The saturation field of the spin-½ Heisenberg J₁–J₃ chain

Each site n ∈ ℤ has a spin Sₙ of length ½ (ħ = 1), and

H = H₀ − h Sᶻ_total, with H₀ = Σₙ [Sₙ·Sₙ₊₁ + 2 Sₙ·Sₙ₊₃].

Bracket h_sat, the least h at which the polarized state is a ground state.

Upper bounds are rounded up.

The polarized state has ⟨H₀⟩ = 1/4 + 2 × 1/4 = 0.75 per site. A magnon (one spin lowered by a step) of momentum k costs h + T(k), with T(k) = −3 + cos k + 2 cos 3k.

With u = cos k, h + T = h + 8u³ − 5u − 3. This is h at k = 0 and h − 6 at k = π. Over all k, the largest root in h occurs at k = π. Below it a magnon lowers the energy, so h_sat ≥ h₁ = 6, where h + T = 8(u + 1)(u² − u + 0.375).

For each spin let ν = ½ − Sᶻ and β = S⁺. Then, summing the quadratic form over sites, H = const + β†(h + T)β + V, with

V = Σₙ [νₙνₙ₊₁ + 2 νₙνₙ₊₃].

At h = 6, with |A|² = A†A, β†(h + T)β = Σₙ [(1/2) |S⁺ₙ + S⁺ₙ₊₁|² + |S⁺ₙ + S⁺ₙ₊₃|²]. Every part is nonnegative at h₁, so h_sat = h₁ exactly.

For comparison, H is the sum of the translates of

K = (1/3) (S₁·S₂ + S₂·S₃ + S₃·S₄) + 2 S₁·S₄ − h[(1/4) (Sᶻ₁ + Sᶻ₂ + Sᶻ₃ + Sᶻ₄)],

whose polarized state lies below all its states with 1, 2, 3 and 4 magnons beyond h ≈ 8.733, 5.082, 2.911 and 0.000, so h_sat ≤ 8.733. Adding to K the best terms that cancel between translates gives 6.00001.

With coupling g on Sₙ·Sₙ₊₃, the cluster S₁…S₆ confirms each h₁ as h_sat to 0.00001:

g | h₁ | reached at
−2 | (−18 + 7√42)/18 ≈ 1.5203 | k ≈ 0.682π
0.5 | 3 | k = π
1 | 4 | k = π
3 | 8 | k = π
4 | 10 | k = π
6 | 14 | k = π